Six strictly correlated electrons in a super-Gaussian dot with a Gaussian core

In the continuous plane, six electrons have a density ρ that is the sum of a part ∝ exp(−r²), holding 2, and a part ∝ exp(−r³/27), holding 4. Pairs at distance d repel with w = 1/d − 1/√(d² + 4). V is the least mean repulsion of any plan, a joint distribution of the 6 positions with density ρ.

Bounds on V are rounded outwards (lower ones down, upper ones up), and percentages come from the printed numbers.

A first bound uses only ∫r²ρ ≈ 2·1 + 4·5.94 ≈ 25.8. As Σ_{i<j} d² = 6Σ|r_i|² − |Σr_i|², the mean d² of the 15 pairs is at most (2/5)·25.8 ≈ 10.3, and since w is falling and convex in d², V is at least 15 times w at that d²: V ≥ 0.70.

Upper bounds. The mean number N(r) within r is 1, 2, … at r = 0.694, 1.11, 1.58, 2.18, 2.91. Cut ρ into 2400 thin annuli of equal weight, deal them into 400 equally likely configurations, optimize each one's angles and rotate it at random. Placing electrons at N(r) = t, 1 + t, 2 + t, … for 0 < t < 1 gives V ≤ 1.72002, the zigzag t, 2 − t, 2 + t, 4 − t, 4 + t, … gives 1.65905, and annealing the deal gives 1.64736 (6 s).

Lower bounds. Suppose w ≥ g = u(r) + u(r′) + Σ_{l≤L} K_l(r, r′) cos lθ at all radii and mutual angles θ, where each kernel K_l is positive semidefinite. Summed over all pairs and self-pairs, its term is a sum of squared multipole moments, which average at least those of ρ (zero for l > 0). So V ≥ 5∫ρu + ½∬ρρK₀ − ½Σ∫ρK_l(r, r). A semidefinite program finds g in 18 radial splines, and interval arithmetic checks it everywhere, lowering it slightly where needed. Gaps to the best plan are relative to its repulsion:
L | unknowns | V ≥ | gap | time | g at r = r′ = 1.6
0 | 171 | 1.09068 | 34% | 6 s | 0.0475
1 | 342 | 1.54910 | 6.0% | 7 s | 0.1045 + 0.0773 cos θ
2 | 513 | 1.64347 | 0.24% | 5 s | 0.1457 + 0.1333 cos θ + 0.0350 cos 2θ
3 | 684 | 1.64684 | 0.032% | 11 s | 0.1580 + 0.1500 cos θ + 0.0472 cos 2θ + 0.0076 cos 3θ
4 | 855 | 1.64686 | 0.030% | 13 s | 0.1579 + 0.1500 cos θ + 0.0472 cos 2θ + 0.0076 cos 3θ
Terms of g under 0.00005 in size are left out.

So 1.64686 ≤ V ≤ 1.64736. What follows is uncertified.

The bound's derivative approximates the Kantorovich potential v = δV/δρ; a trap −v would balance the repulsion. The last three columns are averages over the best plan, for an electron at r and for the count within r:
r | N(r) | ρ | v − v(4) | outward force | distance to nearest neighbour | count's variance
0.29 | 0.20 | 0.74 | 1.37 | 0.39 | 1.4 | 0.16
0.52 | 0.61 | 0.64 | 1.26 | 0.58 | 1.3 | 0.24
0.75 | 1.14 | 0.52 | 1.12 | 0.67 | 1.3 | 0.24
0.97 | 1.68 | 0.40 | 0.967 | 0.68 | 1.4 | 0.50
1.2 | 2.22 | 0.30 | 0.814 | 0.64 | 1.4 | 0.47
1.4 | 2.65 | 0.23 | 0.691 | 0.58 | 1.5 | 0.28
1.7 | 3.21 | 0.17 | 0.531 | 0.49 | 1.7 | 0.21
2.1 | 3.88 | 0.12 | 0.363 | 0.36 | 1.9 | 0.53
2.4 | 4.33 | 0.096 | 0.266 | 0.29 | 2.1 | 0.53
2.8 | 4.87 | 0.070 | 0.167 | 0.21 | 2.4 | 0.20
3.3 | 5.39 | 0.041 | 0.0790 | 0.15 | 2.7 | 0.24
4 | 5.81 | 0.015 | 0 | 0.088 | 3.3 | 0.15

How closely the rounded series for g follow w at r = r′ = 1.6:
θ | w | L = 1 | L = 2 | L = 4
15° | 1.9047 | 0.1792 | 0.3048 | 0.3490
30° | 0.7455 | 0.1714 | 0.2786 | 0.3114
45° | 0.3902 | 0.1592 | 0.2400 | 0.2586
60° | 0.2346 | 0.1432 | 0.1949 | 0.2017
75° | 0.1552 | 0.1245 | 0.1499 | 0.1505
90° | 0.1108 | 0.1045 | 0.1107 | 0.1107
105° | 0.0845 | 0.0845 | 0.0809 | 0.0836
120° | 0.0682 | 0.0659 | 0.0616 | 0.0669
150° | 0.0519 | 0.0376 | 0.0478 | 0.0516
180° | 0.0475 | 0.0272 | 0.0474 | 0.0475

Each program's dual is a relaxed pair distribution. In any plan 6 + 2⟨Σ_{i<j} cos lθ⟩ is a mean square, but these distributions need to keep it nonnegative only for l ≤ L:
l | L = 1 | L = 2 | L = 4 | plan
1 | 0.6 | 0.4 | 0.04 | 0.008
2 | −18 | 2.3 | 2.5 | 2.6
3 | 18 | −4 | 0.1 | 0.04
4 | 18 | 23 | 13 | 13
5 | −8 | 3 | 1.4 | 0.4
6 | 4 | 12 | 9 | 11

Some of the plan's configurations, as radii and angles from the outermost, with their repulsion before rounding:
4.3 at 0°, 2.0 at 143°, 1.8 at 231°, 1.4 at 55°, 1.2 at 319°, 0.20 at 170°: repulsion 1.65
3.7 at 0°, 2.2 at 141°, 2.0 at 233°, 1.2 at 57°, 1.1 at 316°, 0.36 at 178°: repulsion 1.64
3.4 at 0°, 2.3 at 132°, 2.3 at 229°, 1.0 at 53°, 1.0 at 309°, 0.47 at 180°: repulsion 1.65
3.2 at 0°, 2.4 at 130°, 2.4 at 232°, 0.98 at 55°, 0.96 at 307°, 0.56 at 180°: repulsion 1.64
3.1 at 0°, 3.0 at 179°, 1.6 at 269°, 1.6 at 90°, 0.65 at 359°, 0.62 at 180°: repulsion 1.66